Raising a lower bound with T1 and T2 operators, a few at a time: one empty orbital and three lone pairs of NaS⁺ at 6.85 Å

NaS⁺, with its nuclei 6.85 Å apart along z. We keep 6 electrons in 6 localized RHF/cc-pVDZ orbitals, and freeze the other 20. Filled in the mean field: 1 = s(S), 2 = pz(S), 3 = px(S). Empty: 4 = py(S), 5 = outer dxy(S), 6 = outer dyz(S). Outer orbitals lie beyond the valence shells.

Let a_p and b_p remove an up and a down electron from orbital p, and E_pq = a_p†a_q + b_p†b_q. Then H = Σ h_pq E_pq + ½ Σ (pq|rs) (E_pq E_rs − δ_qr E_ps) is defined by these rounded integrals, with h_pq = h_qp and (pq|rs) = (qp|rs) = (rs|pq). Any others are set to zero. That can drop small repulsion integrals, apart from their mean field, which we add to h. With that and the rounding, this H is only a model of the active space. Energies are in millihartree.
h11 = −3185, h22 = −2613, h33 = −2615, h44 = −2622, h55 = −1951, h66 = −1952
(11|11) = 526, (11|22) = 476, (11|33) = 477, (11|44) = 478, (11|55) = 503, (11|66) = 503, (22|22) = 473, (22|33) = 421, (22|44) = 422, (22|55) = 433, (22|66) = 476, (33|33) = 474, (33|44) = 423, (33|55) = 476, (33|66) = 433, (44|44) = 477, (44|55) = 478, (44|66) = 478, (55|55) = 532, (55|66) = 477, (66|66) = 532
(12|12) = 104, (13|13) = 105, (14|14) = 104, (15|15) = 53, (16|16) = 53, (23|23) = 26, (24|24) = 26, (25|25) = 12, (26|26) = 81, (34|34) = 26, (35|35) = 81, (36|36) = 12, (45|45) = 81, (46|46) = 81, (56|56) = 27
(22|46) = 2, (55|12) = 2, (66|12) = 2, (66|46) = 2
(12|46) = 80, (13|45) = 80, (14|26) = 79, (14|35) = 80, (15|34) = 37, (16|24) = 37, (23|56) = 22, (25|36) = 12, (26|35) = 57

E₀ is the lowest energy of this finite-basis H for 6 electrons with total spin 0. ⟨H⟩ is linear in the moments γ_pq = ⟨E_pq⟩ and Γ(pq|rs) = ⟨E_pq E_rs⟩ − δ_qr γ_ps, the spin-free one- and two-electron reduced density matrices (RDMs). As H is real, we can take the state to be real, with γ_pq = γ_qp and Γ(pq|rs) = Γ(rs|pq) = Γ(qp|sr). Minimizing ⟨H⟩ over all values of the moments that meet a chosen set of necessary conditions is a semidefinite program, and gives a lower bound (the variational 2-RDM method, or bootstrap).

Our operators are the excitations E_pq, the triplet excitations M_pq = √6 b_p†a_q, the singlet pairs S_pq = b_q a_p + b_p a_q, the triplet pairs T_pq = √6 a_q a_p, the hole pairs S† and T†, and c_p = √2 a_p and c†. The square roots only clear fractions. Averaging a state over all directions of its spin leaves γ and Γ unchanged, so we always do so, for trial states too. Then γ and Γ determine the averages of our operators' products, through ⟨a_p†a_q⟩ = γ_pq/2, ⟨a_p†b_r†b_s a_q⟩ = [2Γ(pq|rs) + Γ(ps|rq)]/6 and ⟨a_p†a_r†a_s a_q⟩ = [Γ(pq|rs) − Γ(ps|rq)]/6, and the same with a and b exchanged.

The N-representability conditions that we impose are:
- Sum rules, two for the number of electrons and one for the total spin: Σ γ_pp = 6, Σ_r Γ(pq|rr) = 5γ_pq and Σ_r Γ(pr|rq) = −γ_pq.
- The square O†O has ⟨O†O⟩ ≥ 0 for every real combination O of the operators in a chosen basis, so that their moment matrix ⟨A†B⟩ is positive semidefinite. It has a block for each type of operator, and the constant 1 counts as type E. Complete blocks give the P (S, T), Q (S†, T†) and G (E, M) conditions.

For a cubic operator O, the three-body terms cancel in the anticommutator {O†, O} = O†O + OO†, which we take as its square. So ⟨{O†, O}⟩ ≥ 0 is one more condition on the same moments (Erdahl). Cubic operators in the basis get blocks of their own, with entries ⟨{A†, B}⟩. The blocks Ec and Ma hold the products E_pq c_r (spin 1/2) and M_pq a_r (spin 3/2), and if complete they give the T2 condition. Sc and Ta hold S_pq c_r (spin 1/2) and T_pq a_r (spin 3/2), and give T1. Not all are independent, as S_pq c_r + S_qr c_p + S_rp c_q = 0. As in the T2′ condition, block Ec can also take linear operators L′ and L″, through ⟨(O + L′)†(O + L′) + (O + L″)(O + L″)†⟩ ≥ 0. We still write this as ⟨{O†, O}⟩, counting L′ and L″ among O's terms and marking them, as in c1′ and c1″.

This H is small enough to diagonalize, so we do that first. To make a trial state, we take the main kets of the exact lowest state, and optimize and round their amplitudes. This trial state, which we don't normalize, gives an upper bound. In its kets, pq creates the singlet pair a_p†b_q† + a_q†b_p†, and pp creates a_p†b_p†.
ψ = 500|11 22 33⟩ − 261|11 22 44⟩ − 215|11 33 44⟩ + 21|13 22 45⟩ + 20|12 33 46⟩ − 18|14 22 35⟩ − 16|14 26 33⟩ − 14|22 33 55⟩ − 13|11 33 66⟩ + 13|11 44 66⟩ − 13|22 33 66⟩ − 11|11 22 55⟩ + 11|11 44 55⟩ + 9|11 22 66⟩ + 9|22 44 55⟩ − 8|11 26 35⟩ + 7|11 33 55⟩ + 7|33 44 66⟩ + 6|11 23 56⟩ + 4|22 44 66⟩ + 2|14 26 55⟩ + 2|14 35 66⟩ + 2|26 35 44⟩
Its energy is U ≈ −10398.828, and its correlation energy, counted from its first ket, is 72. The orbitals hold 1.97, 1.74, 1.62, 0.64, 0.02 and 0.02 electrons, each rounded separately. By the gap we mean U minus the lower bound, and by a gain or loss a rise or fall of the lower bound. We also use E₀ to judge our progress and decide when to stop.

We start with every linear and quadratic operator in the basis. The bound is then −10412.24.

At each step we look for single operators or small groups that would rule out the current minimizer, and shortlist them, mainly by cheap estimates that use ψ. We try each candidate by solving again, and keep the one that raises the bound most per operator. Those that we show or work through are picked afterwards: the winner, and a sample that favours large gains and violations. Choices are made before rounding, and ties or very near ties are broken arbitrarily. Gains, losses and computed bounds follow from the rounded gaps, so a very small gain or loss shows as zero. Moments, matrix entries, weights and other diagnostics are each rounded from unrounded values, so they can disagree in the last digits, or show as zero when small. Numbers are computed in floating point unless they are called proved. Proved bounds are rounded outwards, and the windows between them come from the printed numbers, as do percentages. By the minimizer we mean the optimal moments, taken near their analytic centre if they aren't unique.

The dual solution is a certificate: it writes ⟨H⟩ as the bound plus nonnegative terms, such as weighted squares. A term's slack is its value in ψ, so the slacks add up to the gap and show where the bound, or ψ, falls short. In a tight certificate, an operator's square can therefore have a large weight only if the operator nearly annihilates ψ. A certificate's split into squares isn't unique, so squares that we quote in different places can come from different splits. If a square averages to −v at the minimizer, forcing it up to zero should raise the bound by about kv²/2, where k is its stiffness. A new operator often gains more than that, since it allows other squares too. One extra solve gives the stiffness of every square: 1/k = gᵀ(∇²Φ)⁻¹g, where g is the gradient of that average with respect to the independent moments, and Φ = −μ Σ log det is the interior-point solver's barrier, summed over the blocks and scalar inequalities, at the central path's point with μ = gap/200.

Step 1. The gap is 13.41. We try 30 candidates, and show 8.
Slack in each block or other part of the certificate, leaving out any that rounds to zero: E 6.0, M 0.3, S 2.9, S† 2.4, T 1.8.
Terms with most slack, taking at most one from each block: the square of E26 + 0.94 E35 + 0.59 E14 + 0.24 E41 + … with weight 145 has 2.1; the square of S16 + … with weight 188 has 0.7; the square of S11† − 0.21 S12† + 0.17 S22† + 0.17 S33† + … with weight 125 has 0.7.
add | lowest eigenvector of the enlarged matrix | eigenvalue −v | eigenvector's square in ψ | k | kv²/2 | gain
E25c5, E63c5, E65c3 | 0.8 E65c3 − 0.6 E63c5 − 0.07 E25c5 | −0.039 | 0.020 | 3300 | 2.5 | 2.10
E36c6, E52c6, E56c2 | 0.7 E56c2 − 0.7 E52c6 − 0.07 E36c6 | −0.040 | 0.019 | 3300 | 2.6 | 2.32
E52c6 | E52c6 | −0.016 | 0.015 | 6000 | 0.77 | 0.72
E52c6, E56c2 | 0.8 E52c6 − 0.7 E56c2 | −0.033 | 0.015 | 4200 | 2.3 | 1.90
M62a5, M63a6 | 0.8 M63a6 + 0.6 M62a5 | −0.017 | 0.013 | 4700 | 0.68 | 0.61
M63a5 | M63a5 | −0.014 | 0.015 | 1800 | 0.18 | 0.19
S16c2 | S16c2 | −0.014 | 0.0027 | 2400 | 0.24 | 0.19
T14a6 | T14a6 | −0.0072 | 0.013 | 2100 | 0.05 | 0.05
We keep E52c6 and E56c2. Since E56c2 takes an electron from the nearly empty outer dyz(S), and its adjoint takes an electron from the nearly empty outer dxy(S), both nearly annihilate ψ, and its square averages to only 0.019 there. The new certificate has E56c2 in the square of E52c6 − 0.95 E56c2, with weight 41.

Step 2. The gap is 11.51. We try 31 candidates, and show 10.
The minimizer has γ44 = 1.01 (0.64 in ψ). For A = S16c4,
⟨{A†, A}⟩ = 4 − 2γ11 − 2γ44 − 2γ66 + Γ(11|44) + 2Γ(11|66) + 2Γ(16|61) + Γ(44|66) = −0.009
So O = A has ⟨{O†, O}⟩ = −0.0090, against 0.016 in ψ.
Adding S16c4 would give the enlarged matrix the lowest eigenvalue −0.0089, whose eigenvector's square has stiffness 4300, which suggests a gain of 0.17. It gains 0.16.
Other candidates:
add | eigenvector | −v | in ψ | k | kv²/2 | gain
E36c6 | 0.8 E56c2 − 0.5 E52c6 − 0.09 E36c6 | −0.010 | 0.021 | 6800 | 0.34 | 0.42
E36c6, E65c2 | 0.8 E56c2 − 0.5 E52c6 − 0.4 E65c2 − 0.08 E36c6 | −0.018 | 0.023 | 6500 | 1.1 | 1.02
E56c3, E63c5, E65c3 | 0.7 E63c5 − 0.6 E65c3 + 0.3 E56c3 | −0.027 | 0.018 | 3900 | 1.4 | 1.26
E65c2 | 0.7 E56c2 − 0.6 E52c6 − 0.4 E65c2 | −0.010 | 0.020 | 12000 | 0.60 | 0.57
M12a3 | M12a3 | −0.016 | 0.021 | 890 | 0.11 | 0.10
M53a5, M62a5, M63a6 | 0.6 M62a5 − 0.6 M53a5 + 0.6 M63a6 | −0.030 | 0.010 | 2800 | 1.3 | 1.18
S33c5, S44c5 | 0.9 S33c5 + 0.5 S44c5 | −0.029 | 0.0084 | 1.2 | <0.01 | 0.00
S34c5 | S34c5 | −0.016 | 0.0026 | 2.2 | <0.01 | 0.00
T12a5, T13a6 | 0.8 T12a5 + 0.7 T13a6 | −0.014 | 0.0011 | 7200 | 0.71 | 0.78
We keep E65c2, which takes two electrons from pz(S) and outer dxy(S) and puts one into outer dyz(S). Since E65c2 takes an electron from the nearly empty outer dxy(S), and its adjoint takes an electron from the nearly empty outer dyz(S), both nearly annihilate ψ, and its square averages to only 0.048 there. The new certificate has E65c2 in the square of E56c2 − 0.96 E52c6 − 0.41 E65c2, with weight 43.

Step 3. The gap is 10.94. We try 31 candidates, and show 7.
Gains from some candidates: E36c6 → 0.45; E53c5, E62c5 and E63c6 → 1.26; E66c3 → 0.05; M12a3 → 0.11; M14a5, M62a5 and M63a6 → 0.97; T14a6 → 0.10; T23a5 → 0.10.
A larger group can help where its members can't. So when progress is slow, we may also add many of a block's operators at once, and repeatedly drop those that the certificate needs least. Of the groups along the way that are small enough for one step (never over 14) and keep over 15% of the gain that the pruning starts with, we take the one that gains most per operator. Blocks that are hardly violated or lack fewer than four operators are left out. A dash means that the operators added gain too little to be worth pruning, or that pruning left no such group. In blocks Ec, Ma and Sc the pruning starts from only 64 of the missing operators.
block | lowest eigenvalue if complete | missing operators | gain from all | group left by pruning | its gain | per operator
Ec | −0.042 | 225 | 10.31 | E11c1, E21c2, E22c1, E24c6, E31c3, E33c1, E41c4, E44c1, E63c5, E65c3, c1′ | 2.62 | 0.24
Ma | −0.034 | 90 | 5.86 | M11a4, M14a6, M41a6, M52a5, M53a6, M54a5, M61a4, M62a6, M63a5, M64a6 | 4.58 | 0.46
Sc | −0.037 | 90 | 4.23 | S15c2, S16c3 | 1.17 | 0.59
Ta | −0.017 | 20 | 1.71 | T24a5, T34a6 | 0.83 | 0.42
We keep S15c2 and S16c3.

Step 4. The gap is 9.77. We try 29 candidates, and show 6.
Slack by part: E 3.4, M 0.7, S 1.3, S† 1.9, T 0.5, T† 0.1, Ec 1.7, Sc 0.2.
Gains from some candidates: E25c5, E63c5 and E65c3 → 0.72; E36c6 → 0.37; M12a3 → 0.36; M63a5 → 0.24; S15c3 → 0.11; T23a5 → 0.25.
We again add many operators at once and prune them. In blocks Ec, Ma and Sc the pruning starts from only 64 of the missing operators.
block | lowest eigenvalue if complete | missing operators | gain from all | group left by pruning | its gain | per operator
Ec | −0.034 | 225 | 9.14 | E11c1, E21c2, E22c1, E26c4, E31c3, E33c1, E35c4, E41c4, E44c1, E63c5, E65c3, c1′ | 2.13 | 0.18
Ma | −0.037 | 90 | 4.69 | M14a6, M41a6, M52a5, M53a6, M61a4, M62a6, M63a5 | 2.73 | 0.39
Sc | −0.031 | 88 | 3.06 | S12c3, S13c2, S15c3, S16c2, S25c4, S36c4, S45c2, S46c3 | 0.93 | 0.12
Ta | −0.019 | 20 | 0.99 | T14a6, T24a6, T34a5, T35a6 | 0.98 | 0.25
We keep M14a6, M41a6, M52a5, M53a6, M61a4, M62a6 and M63a5.

Step 5. The gap is 7.04. We try 48 candidates, and show 4.
Slack by part: E 1.9, M 0.7, S 1.1, S† 1.2, T† 0.2, Ec 0.5, Ma 1.3, Sc 0.1.
Gains from some candidates: M12a3 → 0.07; M12a4 and M52a3 → 0.00; S15c3 → 0.18; T24a6 → 0.14.
We again add many operators at once and prune them. In blocks Ec, Ma and Sc the pruning starts from only 64 of the missing operators.
block | lowest eigenvalue if complete | missing operators | gain from all | group left by pruning | its gain | per operator
Ec | −0.032 | 225 | 6.41 | E11c1, E21c2, E22c1, E31c3, E33c1, E41c4, E44c1, c1′ | 0.49 | 0.061
Ma | −0.024 | 83 | 1.96 | M11a4, M54a5, M64a6 | 0.68 | 0.23
Sc | −0.030 | 88 | 1.64 | S14c3, S15c4, S16c2, S22c5, S25c1, S25c6, S26c3, S33c5, S34c1, S36c2, S44c5, S45c6, S46c5 | 1.04 | 0.080
Ta | −0.013 | 20 | 0.65 | T14a5, T24a6, T25a6, T34a5 | 0.56 | 0.14
We keep M11a4, M54a5 and M64a6.

Step 6. The gap is 6.36. We try 31 candidates, and show 7.
Terms with most slack: the square of M52a5 + 0.9 M53a6 − 0.43 M62a6 − 0.17 M41a6 + … with weight 63 has 1.1; the square of E35 + 0.92 E26 + 0.44 E14 + 0.23 E41 + … with weight 176 has 0.9; the square of S14† + 0.19 S26† + 0.19 S35† + … with weight 222 has 0.34.
Gains from some candidates: E25c6 → 0.03; E54c1 → 0.09; M21a6 → 0.22; M42a4 → 0.07; M51a3 → 0.00; S22c6 and S44c6 → 0.00; T12a5 and T13a6 → 0.11.
We again add many operators at once and prune them. In blocks Ec, Ma and Sc the pruning starts from only 64 of the missing operators.
block | lowest eigenvalue if complete | missing operators | gain from all | group left by pruning | its gain | per operator
Ec | −0.026 | 225 | 5.73 | – | – | –
Ma | −0.018 | 80 | 1.28 | M14a5, M21a6, M41a5, M51a4, M52a6, M53a5 | 0.53 | 0.088
Sc | −0.029 | 88 | 0.96 | S22c5, S26c3, S33c5, S34c1, S36c2, S44c5 | 0.28 | 0.047
Ta | −0.011 | 20 | 0.49 | – | – | –
We keep M21a6, which takes two electrons from s(S) and outer dyz(S) and puts one into pz(S).

Step 7. The gap is 6.14. We try 48 candidates, and show 14.
(a) The minimizer has γ44 = 0.74 (0.64 in ψ). For A = S24c6,
⟨{A†, A}⟩ = 4 − 2γ22 − 2γ44 − 2γ66 + 2Γ(22|44) + Γ(22|66) + 2Γ(24|42) + Γ(44|66) = −0.009
So O = A has ⟨{O†, O}⟩ = −0.0090, against 0.0025 in ψ.
Adding S24c6 would give eigenvalue −0.0092 and stiffness 4.5, so we expect less than 0.01. It gains 0.00.
(b) The minimizer has γ55 = 0.021 (0.017 in ψ) and Γ(11|55) = 0.0164 (0.0186 in ψ). For A = S11c5 and B = S66c5,
⟨{A†, A}⟩ = 8 − 8γ11 − 4γ55 + 4Γ(11|11) + 4Γ(11|55) = 0.0036
⟨{A†, B}⟩ = 4Γ(16|16) = −0.28, ⟨{B†, B}⟩ = 8 − 4γ55 − 8γ66 + 4Γ(55|66) + 4Γ(66|66) = 7.84
So O = A + 0.04B has ⟨{O†, O}⟩ = −0.0063, against 0.015 in ψ.
Adding S11c5 and S66c5 would give eigenvalue −0.0066 and stiffness 890, so we expect 0.02. They gain 0.01.
(c) The minimizer has Γ(11|44) = 1.44 (1.25 in ψ) and Γ(55|55) = 0.008 (0.003 in ψ). For A = M54a5, B = M31a5 and C = M11a4,
⟨{A†, A}⟩ = 3γ55 − Γ(44|55) − 2Γ(45|54) − 3Γ(55|55) = 0.0070
⟨{A†, B}⟩ = −Γ(13|54) − 2Γ(14|53) = −0.0157, ⟨{B†, B}⟩ = 3γ33 − 2Γ(11|33) + Γ(11|55) − Γ(13|31) − Γ(15|51) − 2Γ(33|55) − Γ(35|53) = 0.033
⟨{A†, C}⟩ = Γ(11|55) + 2Γ(15|51) = −0.0150, ⟨{B†, C}⟩ = −2Γ(13|54) − Γ(14|53) = 0.007, ⟨{C†, C}⟩ = 3γ11 − 3Γ(11|11) − Γ(11|44) − 2Γ(14|41) = 0.034
So O = A + 0.4B + 0.3C has ⟨{O†, O}⟩ = −0.0045, against 0.0088 in ψ.
Adding M31a5 would give eigenvalue −0.0048 and stiffness 8300, so we expect 0.10. It gains 0.13.
Gains from other candidates: E54c1 → 0.06; E63c5 and E65c3 → 0.00; M13a5 → 0.01; M32a3 → 0.01; M42a4 → 0.07; M61a2 → 0.05; S15c3 → 0.02; S22c6 and S44c6 → 0.00; S33c5 and S44c5 → 0.00; T12a5 and T13a6 → 0.06; T14a5 and T25a6 → 0.01.
We keep M31a5, which takes two electrons from s(S) and outer dxy(S) and puts one into px(S).

Step 8. The gap is 6.01. We try 48 candidates, and show 9.
The minimizer has Γ(22|22) = 1.50 (1.73 in ψ). For A = S22c6 and B = S44c6,
⟨{A†, A}⟩ = 8 − 8γ22 − 4γ66 + 4Γ(22|22) + 4Γ(22|66) = 0.891
⟨{A†, B}⟩ = 4Γ(24|24) = −2.104, ⟨{B†, B}⟩ = 8 − 8γ44 − 4γ66 + 4Γ(44|44) + 4Γ(44|66) = 4.85
So O = A + 0.43B has ⟨{O†, O}⟩ = −0.022, against 0.011 in ψ.
Adding S22c6 and S44c6 would give eigenvalue −0.018 and stiffness 1.9, so we expect less than 0.01. They gain 0.00. The new minimizer satisfies this square mainly by moving Γ(22|22) from 1.5038 to 1.5096.
Other candidates:
add | eigenvector | −v | in ψ | k | kv²/2 | gain
E36c6 | 0.8 E56c2 − 0.6 E52c6 − 0.04 E36c6 + … | −0.0025 | 0.015 | 5500 | 0.02 | 0.02
E51c4 | 0.8 E52c6 − 0.6 E56c2 + 0.05 E51c4 + … | −0.0037 | 0.012 | 6600 | 0.05 | 0.04
M12a6 | 0.7 M64a6 − 0.6 M54a5 + 0.3 M21a6 − 0.06 M12a6 + … | −0.0027 | 0.0074 | 15000 | 0.05 | 0.09
M13a5 | 0.8 M54a5 − 0.4 M64a6 + 0.3 M31a5 − 0.05 M13a5 + … | −0.0019 | 0.0074 | 21000 | 0.04 | 0.07
M35a6 | 0.8 M63a5 + 0.4 M62a6 − 0.4 M52a5 − 0.03 M35a6 + … | −0.0033 | 0.013 | 9800 | 0.05 | 0.13
M42a4 | 0.6 M63a5 − 0.5 M52a5 − 0.5 M42a4 − 0.3 M41a6 + … | −0.0050 | 0.0072 | 62 | <0.01 | 0.05
S24c6 | S24c6 | −0.010 | 0.0025 | 5.2 | <0.01 | 0.00
T24a5, T34a6 | 0.7 T34a6 + 0.7 T24a5 | −0.0030 | 0.00083 | 11000 | 0.05 | 0.05
We keep M35a6, which takes two electrons from outer dxy(S) and outer dyz(S) and puts one into px(S).

Step 9. The gap is 5.88. We try 48 candidates, and show 6.
The minimizer has Γ(11|55) = 0.014 (0.019 in ψ) and γ55 = 0.0203 (0.0170 in ψ). For A = S11c5 and B = S66c5,
⟨{A†, A}⟩ = 8 − 8γ11 − 4γ55 + 4Γ(11|11) + 4Γ(11|55) = −0.008
⟨{A†, B}⟩ = 4Γ(16|16) = −0.26, ⟨{B†, B}⟩ = 8 − 4γ55 − 8γ66 + 4Γ(55|66) + 4Γ(66|66) = 7.84
So O = A + 0.03B has ⟨{O†, O}⟩ = −0.017, against 0.013 in ψ.
Adding S11c5 and S66c5 would give eigenvalue −0.017 and stiffness 810, so we expect 0.12. They gain 0.08, and separately they gain 0.03 and 0.00.
Other candidates:
add | eigenvector | −v | in ψ | k | kv²/2 | gain
E51c4 | 0.8 E52c6 − 0.6 E56c2 + 0.05 E51c4 + 0.03 E65c2 | −0.0033 | 0.012 | 4500 | 0.02 | 0.03
M12a6 | 0.7 M64a6 − 0.6 M54a5 + 0.3 M21a6 − 0.06 M12a6 + … | −0.0027 | 0.0073 | 17000 | 0.06 | 0.11
M13a5 | 0.8 M54a5 − 0.5 M64a6 + 0.3 M31a5 − 0.04 M13a5 + … | −0.0017 | 0.0077 | 22000 | 0.03 | 0.07
M14a5, M51a4, M53a5 | M53a5 − 0.06 M14a5 + 0.04 M51a4 | −0.0040 | 0.0050 | 4400 | 0.04 | 0.05
S22c6, S44c6 | 0.9 S22c6 + 0.4 S44c6 | −0.019 | 0.0094 | 1.7 | <0.01 | 0.01
We keep M12a6, which takes two electrons from pz(S) and outer dyz(S) and puts one into s(S). To see why M64a6 and M12a6 go together, note that (M64a6)†|14 26 33⟩ = (M12a6)†|11 33 44⟩. These kets have amplitudes −16 and −215 in ψ, so they cancel in the adjoint of M64a6 − 0.074 M12a6. Its square averages to 0.0086 in ψ, against 0.013 for M64a6 alone. The new certificate has M12a6 in the square of M54a5 − 0.73 M64a6 + 0.43 M31a5 + 0.07 M12a6 + …, with weight 28.

With 19 operators added, the bound is −10404.60 and the gap is 5.77. We stop here, after trying two more steps and undoing them, because they gain little per operator. The first one's best candidate, M61a2, would gain only 0.08. Adding many operators at once and pruning them gives no better small group.

To judge what completing one block would gain, we can add up kv²/2 over the negative eigenvectors that it would have at the last minimizer:
block | lowest eigenvalue | Σ kv²/2 | gain
Ec | −0.020 | 0.55 | 5.14
Ma | −0.020 | 0.04 | 0.69
Sc | −0.028 | 0.05 | 0.52
Ta | −0.0054 | 0.27 | 0.29
Completing every cubic block would leave a gap of 0.594.

Call an orbital full if it holds over 1.5 electrons in ψ, empty if under 0.5, and otherwise half-full. This is what the bound loses when a whole class of operators is taken out of the basis, leaving aside the constant and any linear operators:
block | takes electrons from | puts them into | operators | loss
Ec | empty, full | empty | 3 | 0.01
Ma | full, half-full | full | 1 | 0.56
Ma | empty, full | full | 3 | 0.44
Ma | empty, half-full | full | 1 | 1.41
Ma | empty, empty | full | 1 | 0.15
Ma | empty, full | half-full | 1 | 0.77
Ma | empty, full | empty | 4 | 3.39
Ma | empty, half-full | empty | 2 | 1.10
Ma | full, half-full | empty | 1 | 1.11
Sc | empty, full, full | – | 2 | 0.00

The sum-of-squares certificate for the conditions that we chose, rounded to rational numbers and verified in exact arithmetic, proves E₀ ≥ −10404.60. These are some of its main squares:
weight | operator | slack
158 | E35 + 0.95 E26 + 0.57 E14 + 0.23 E41 + … | 1.0
4.3 | S22† + 0.91 S33† + 0.85 S44† + 0.03 S66† + … | 0.1
95 | M62a6 + 0.67 M63a5 − 0.28 M41a6 + 0.25 M53a6 + … | 0.5
72 | M52a5 + 0.94 M53a6 + 0.55 M63a5 − 0.3 M41a6 + … | 1.0
66 | M64a6 + 0.33 M11a4 + 0.25 M21a6 + 0.24 M54a5 + … | 0.2
50 | M54a5 + 0.47 M11a4 + 0.31 M31a5 − 0.14 M21a6 + … | 0.3
Note that S22†|11 33 44⟩ = S44†|11 22 33⟩. These kets have amplitudes −215 and 500 in ψ, so they cancel in S22† + 0.43 S44†. Its square averages to 0.0080 in ψ, against 0.50 for S22† alone.

With the trial state, we have proved −10404.60 ≤ E₀ ≤ −10398.82, a window of 5.78, or 8.0% of ψ's correlation energy. Our earlier diagonalization gave E₀ ≈ −10399.09, so the lower bound is off by 5.51 and the upper by 0.27.